Testing the textbook uncertainty estimate for a three-term power-law potential on the half-line

(a) A particle on the half-line x > 0, with ψ(0) = 0, has H = −d²/dx² + V with V = x³/2 + 4x² − 2/x (ħ²/2m = 1). E₀ is its lowest energy. The kinetic energy here is at least (9/4)/⟨x²⟩. Let C be the minimum over s > 0 of F = 9/(4s²) + V(s). Prove or refute the claim E₀ ≥ C.
(b) As in (a), with V = x³/2 + 4x² − 10/x.
(c) As in (a), with V = x³/2 + 4x² − 16/x.

Bounds, including those on C, are rounded outwards (lower ones down, upper ones up). Gaps and percentages come from the rounded numbers as printed.

(a) Writing ψ = xf(x) makes f a radial function in 3 dimensions, with ∇²f = f″ + 2f′/x and weight x².

Jensen's inequality would settle it if V were convex in x², but −2/x is concave in it. Here F = s³/2 + 4s² − 2/s + 9/(4s²), and
  s²(F − 15/4) = s⁵/2 + 4s⁴ − 15s²/4 − 2s + 9/4 = (s − 3/4)²(s³/2 + 19s²/4 + 219s/32 + 119/32) + (1/8)(s − 9/8)² + 5s/512 ≥ 0
while F(3/4) = 27/128 + 9/4 − 8/3 + 4 = 1457/384 < 3.795. So C is at most that, and at least 15/4 = 3.75.

The state f = e^(−a²x²/2) has ⟨xⁿ⁺²⟩/⟨xⁿ⟩ = (n + 3)/(2a²) and ⟨x⟩ = 2/(√π·a), and kinetic energy 3a²/2. So ⟨H⟩ = 3a²/2 + 2/(√π·a³) + 6/a² − 4a/√π, which has a minimum near a = 1.70, and a = 5/3 gives E₀ ≤ 25/6 + 54/(125√π) + 54/25 − 20/(3√π) < 2.810. That is less than C, so the claim is false.

A valid lower bound. For real W(x), integrating ‖f′ + Wf‖² by parts gives H = A†A + U, with A = d/dx + W and U = V + div W − W², where div W = W′ + 2W/x (it is enough to treat f that vanish near x = 0). As A†A ≥ 0, E₀ ≥ inf U, and a number lies under U if the difference can be written with no negative term. With W = kx + b + a/x, U = x³/2 + (4 − k²)x² − 2bkx − 2ak − b² + 3k + (−2ab + 2b − 2)/x + (a − a²)/x², and inf U is largest near a = 0.0340, b = 0.799 and k = 1.78. For W = 7x/4 + 13/16 + 1/(32x),
  div W = 21/4 + 13/(8x) + 1/(32x²) and W² = 49x²/16 + 91x/32 + 197/256 + 13/(256x) + 1/(1024x²)
  U = x³/2 + 15x²/16 − 91x/32 + 1147/256 − 109/(256x) + 31/(1024x²)
  x²(U − 41/16) = x⁵/2 + 15x⁴/16 − 91x³/32 + 491x²/256 − 109x/256 + 31/1024 = (x − 3/4)²[(x − 1/6)²(x/2 + 85/48) + (2/27)(x − 1/4)²] + x⁴/108 + 5x³/864 ≥ 0
so E₀ ≥ 41/16 > 2.562.

So 2.562 ≤ E₀ ≤ 2.810, a gap of 5.5% of the kinetic energy (4.47). Numerically (uncertified) E₀ ≈ 2.6963. On the same scale the lower bound misses it by 3.0%, and the upper by 2.5%. C ≈ 3.7934 lies above the numerical E₀ by 25% of that scale.

(b) Jensen's inequality would settle it if V were convex in x², but −10/x is concave in it. Here F = s³/2 + 4s² − 10/s + 9/(4s²), and
  s²(F + 21/2) = s⁵/2 + 4s⁴ + 21s²/2 − 10s + 9/4 = s(s − 1/2)²(s²/2 + 9s/2 + 35/8) + (55/4)(s − 71/176)² + 139/11264 ≥ 0
while F(2/5) = 4/125 + 16/25 − 25 + 225/16 = −20531/2000 < −10.265. So C is at most that, and at least −21/2 = −10.5.

The state f = e^(−ax) has ⟨xⁿ⁺¹⟩/⟨xⁿ⟩ = (n + 3)/(2a), and kinetic energy a². So ⟨H⟩ = a² + 15/(4a³) + 12/a² − 10a, which has a minimum near a = 5.10, and a = 5 gives E₀ ≤ 25 + 3/100 + 12/25 − 50 = −2449/100 = −24.49. That is less than C, so the claim is false.

A valid lower bound. With W = bx + a, U = x³/2 + (4 − b²)x² − 2abx + 3b − a² + (2a − 10)/x, and inf U is largest near a = 5.00 and b = 0.246. For W = x/4 + 5,
  div W = 3/4 + 10/x and W² = x²/16 + 5x/2 + 25
  U = x³/2 + 63x²/16 − 5x/2 − 97/4
  U + 739/30 = x³/2 + 63x²/16 − 5x/2 + 23/60 = (1/2)x(x − 1/3)² + (115/27)(x − 3/10)² + 5x²/432 ≥ 0
so E₀ ≥ −739/30 > −24.634.

So −24.634 ≤ E₀ ≤ −24.490, a gap of 0.55% of the kinetic energy (26.0). Numerically (uncertified) E₀ ≈ −24.5078. On the same scale the lower bound misses it by 0.49%, and the upper by 0.068%. C ≈ −10.3123 lies above the numerical E₀ by 55% of that scale.

(c) Jensen's inequality would settle it if V were convex in x², but −16/x is concave in it. Here F = s³/2 + 4s² − 16/s + 9/(4s²), and
  s²(F + 57/2) = s⁵/2 + 4s⁴ + 57s²/2 − 16s + 9/4 = (256/9)(s − 9/32)² + s⁵/2 + 4s⁴ + s²/18 ≥ 0
while F(1/4) = 1/128 + 1/4 − 64 + 36 = −3551/128 < −27.7421. So C is at most that, and at least −57/2 = −28.5.

The state f = e^(−ax) has ⟨xⁿ⁺¹⟩/⟨xⁿ⟩ = (n + 3)/(2a), and kinetic energy a². So ⟨H⟩ = a² + 15/(4a³) + 12/a² − 16a, which has a minimum near a = 8.02, and a = 8 gives E₀ ≤ 64 + 15/2048 + 3/16 − 128 < −63.8051. That is less than C, so the claim is false.

A valid lower bound. With W = bx + a, U = x³/2 + (4 − b²)x² − 2abx + 3b − a² + (2a − 16)/x, and inf U is largest near a = 8.00 and b = 0.0966. For W = x/12 + 8,
  div W = 1/4 + 16/x and W² = x²/144 + 4x/3 + 64
  U = x³/2 + 575x²/144 − 4x/3 − 255/4
  U + 55177/864 = x³/2 + 575x²/144 − 4x/3 + 97/864 = (x − 1/6)²(x/2 + 97/24) + 17x²/144 ≥ 0
so E₀ ≥ −55177/864 > −63.8623.

So −63.8623 ≤ E₀ ≤ −63.8051, a gap of 0.089% of the kinetic energy (64.4). Numerically (uncertified) E₀ ≈ −63.80628. On the same scale the lower bound misses it by 0.087%, and the upper by 0.0018%. C ≈ −28.12068 lies above the numerical E₀ by 55% of that scale.